Relaxation rate of a facilitated spin chain with a softened constraint

In equilibrium the sites of an infinite chain independently hold 0 or 1, with probabilities 1/3 and 2/3. Site i is redrawn at rate 1 if at least one of the sets {i − 1, i + 1} and {i − 2, i + 1, i + 2} holds only 1's, and at rate 1/20 otherwise. Bound the generator's gap Δ.

All bounds are rounded outwards (lower ones down, upper ones up). The percentage width comes from the printed bounds, as does the percentage after “at least”, which is rounded down.

Minus the generator is H = Σhᵢ, where hᵢ = g(1 − average over site i), and the rate g depends on the context, which is written with a dot for that site. Comparison with independent sites gives Δ ≥ 1/20.

On 2 free sites (in parentheses) between fixed ones, the nonzero blocks of H are
00(00,01,10,11)00 (and 3 more with this spectrum): [[4,−2,−2,0], [−1,3,0,−2], [−1,0,3,−2], [0,−1,−1,2]]/60, eigenvalues 0, 1/20 (×2), 1/10
00(00,01,10,11)10 (and 5 more with this spectrum): [[4,−2,−2,0], [−1,3,0,−2], [−1,0,41,−40], [0,−1,−20,21]]/60, characteristic polynomial x(20x − 1)(1200x² − 1320x + 101), eigenvalues 0, 1/20, (33 − √786)/60, (33 + √786)/60
01(00,01,10,11)10 (and 3 more with this spectrum): [[4,−2,−2,0], [−1,41,0,−40], [−1,0,41,−40], [0,−20,−20,40]]/60, characteristic polynomial x(60x − 41)(60x² − 85x + 6), eigenvalues 0, 0.0745, 41/60, 1.34
01(00,01,10,11)11 (and 1 more with this spectrum): [[42,−40,−2,0], [−20,60,0,−40], [−1,0,41,−40], [0,−20,−20,40]]/60, characteristic polynomial x(x − 1)(60x² − 123x + 44), eigenvalues 0, 0.462, 1, 1.59

On 3 free sites, the slowest blocks of H are
00(000,001,010,011,100,101,110,111)00 (and 1 more with this spectrum): [[6,−2,−2,0,−2,0,0,0], [−1,5,0,−2,0,−2,0,0], [−1,0,5,−2,0,0,−2,0], [0,−1,−1,4,0,0,0,−2], [−1,0,0,0,5,−2,−2,0], [0,−1,0,0,−1,42,0,−40], [0,0,−1,0,−1,0,4,−2], [0,0,0,−1,0,−20,−1,22]]/60, characteristic polynomial x(20x − 1)²(10x − 1)²(9000x³ − 11250x² + 2100x − 97), eigenvalues 0, 1/20 (×2), 0.0733, 1/10 (×2), 0.142, …
00(000,001,010,011,100,101,110,111)10 (and 4 more with this spectrum): [[6,−2,−2,0,−2,0,0,0], [−1,5,0,−2,0,−2,0,0], [−1,0,43,−40,0,0,−2,0], [0,−1,−20,23,0,0,0,−2], [−1,0,0,0,5,−2,−2,0], [0,−1,0,0,−1,42,0,−40], [0,0,−1,0,−1,0,42,−40], [0,0,0,−1,0,−20,−20,41]]/60, eigenvalues 0, 1/20, 0.0706, 0.0911, 0.128, …

A short certificate, checked exactly, is M = 0.42{h₁,h₂} + 0.58{h₂,h₃} + {h₁,h₃} + ΣᵢΣ_P aᵢ(P) g(P) Pᵢ ≥ 0, where h = Σg(P) P, with one projector P for each context:
context | g | a₁, a₂, a₃ | g − Σa
00·00 | 1/20 | 0.01, 0, 0.01 | 0.03
00·01 | 1/20 | 0, 0.06, −0.04 | 0.03
00·10, 00·11, 11·00 | 1/20 | 0, 0, 0.02 | 0.03
01·00 | 1/20 | 0, 0.01, 0.01 | 0.03
01·01 | 1/20 | −0.03, 0.06, −0.01 | 0.03
01·10 | 1 | 0.35, 0.11, 0.51 | 0.03
01·11 | 1 | 0.16, 0.35, 0.46 | 0.03
10·00 | 1/20 | 0.02, 0, 0 | 0.03
10·01 | 1/20 | 0.01, −0.01, 0.02 | 0.03
10·10 | 1/20 | 0.05, 0.03, −0.06 | 0.03
10·11 | 1 | 0.56, 0.19, 0.22 | 0.03
11·01 | 1/20 | −0.05, 0.05, 0.02 | 0.03
11·10 | 1 | 0.4, 0.2, 0.37 | 0.03
11·11 | 1 | 0.15, 0.42, 0.4 | 0.03
The anticommutators have total weight 1 at each distance up to 2, as in H², and farther terms commute and have products ≥ 0. So the translates of M add up to at most H² − 0.03H, and Δ ≥ 0.03.

Upper bounds. A test function Σₓe^(ikx)uₓ gives Δ ≤ f/S, its Dirichlet form over its variance, per site. Below, [w] is 1 where the string w occurs and 0 elsewhere. For u = [000] at k = 0, f sums probability × rate × |change|² over one direction of each move that contributes: 00(1→0)00 2/243 × 1/60 × 9; 00(1→0)01 4/243 × 1/60 × 4; 00(1→0)1 4/81 × 1/60 × 1; 10(1→0)00 4/243 × 1/60 × 4; 10(1→0)01 8/243 × 1/60 × 1; 1(1→0)00 4/81 × 1/60 × 1. S is the Fourier sum of the covariances at all distances, and both come from unrounded values. The best few distinct bounds from each length of string, with k the best multiple of π/2 or π/3 for each u:
u | mean | covariance at distance 0, 1, … | k | S | f | Δ ≤
[0] | 1/3 | 2/9 | 0 | 2/9 | 917/7290 | 0.567
[00] | 1/9 | 8/81, 2/81 | 0 | 4/27 | 112/3645 | 28/135
[10] | 2/9 | 14/81, −4/81 | π | 22/81 | 89/810 | 89/220
[000] | 1/27 | 26/729, 8/729, 2/729 | 0 | 46/729 | 41/7290 | 41/460
[001] | 2/27 | 50/729, −4/729, −4/729 | π/2 | 58/729 | 67/2430 | 201/580
[0001] | 2/81 | 158/6561, −4/6561, −4/6561, −4/6561 | 0 | 134/6561 | 137/65610 | 0.103
[00001] | 2/243 | 482/59049, −4/59049, −4/59049, −4/59049, … | 0 | 50/6561 | 0.000964 | 0.127
[000001] | 2/729 | 0.00274, −4/531441, −4/531441, −4/531441, … | 0 | 0.00266 | 0.000412 | 0.155
Optimizing u on 2, 3, 7, 9 sites (2, 4, 64, 256 parameters, 0.4 s) gives Δ ≤ 0.207, 0.0868, 0.084480, 0.084462 at k = 0.

Lower bounds. Let εₘ be the least nonzero level of m consecutive terms with the worst fixed boundary. Terms more than 2 apart commute, so their products are ≥ 0, and ‖h‖ ≤ 1. Squaring the block and adding its translates, as Knabe did, then gives Δ ≥ (mεₘ − 2²)/(m − 2), which no length below makes positive. More flexibly, a semidefinite program makes Σᵢⱼhᵢhⱼ/(m − |i − j|) − γΣhᵢ/m + Y⊗1 − 1⊗Y ≥ 0 on the block, where Y acts on the excited states of m − 1 terms, within each class of strings that they connect. Over all translates Y cancels and only distant products are missing, so H² ≥ γH and Δ ≥ γ.
m | largest matrix | εₘ ≥ | that boundary | unknowns in Y | γ | seconds
3 | 8 | 1/20 | 00…00 | 96 | 0.0561 | 0.1
4 | 16 | 1/20 | 00…00 | 448 | 0.0831 | 0.1
5 | 32 | 1/20 | 00…00 | 1920 | 0.08420 | 3
6 | 64 | 1/20 | 00…00 | 7936 | 0.084393 | 89
7 | 128 | 0.049999 | 00…00 | – | not run | 0.1
8 | 256 | 0.049999 | 00…00 | – | not run | 0.7

What mattered at m = 5. Each version of that inequality is limited by a worst block state (uncertified), whose products at distance 0, 1, … add up to about the best γ, in units of its energy. With Y = 0 it has 33, ≈0, ≈0, ≈0, 67% of its energy on successive terms (averaged over degenerate states), whereas Y forces equal shares.
version | % of its energy in the leading contexts | products by distance | γ
Y = 0 | 00·11: 15, 11·00: 15, 11·01: 15, 00·01: 11, the rest: 44 | 0.0500, ≈0, ≈0, ≈0, ≈0 | 0.0499
no products beyond distance 2 | 10·00: 15, 10·01: 14, 00·01: 13, 00·00: 10, the rest: 48 | 0.1138, −0.0124, −0.0244 | 0.0770
full | 10·00: 17, 00·01: 16, 10·01: 15, 00·00: 13, the rest: 39 | 0.0834, 0.0069, −0.0092, 0.0025, 0.0006 | 0.08420

So 0.084393 ≤ Δ ≤ 0.084462, a width of 0.082% of the upper bound. The level ε₈ ≤ 0.050001, with 33, ≈0, ≈0, ≈0, ≈0, ≈0, ≈0, 67% of its energy on successive terms (averaged over its degenerate states), lies at least 40% below Δ: the ends put it inside the bulk gap.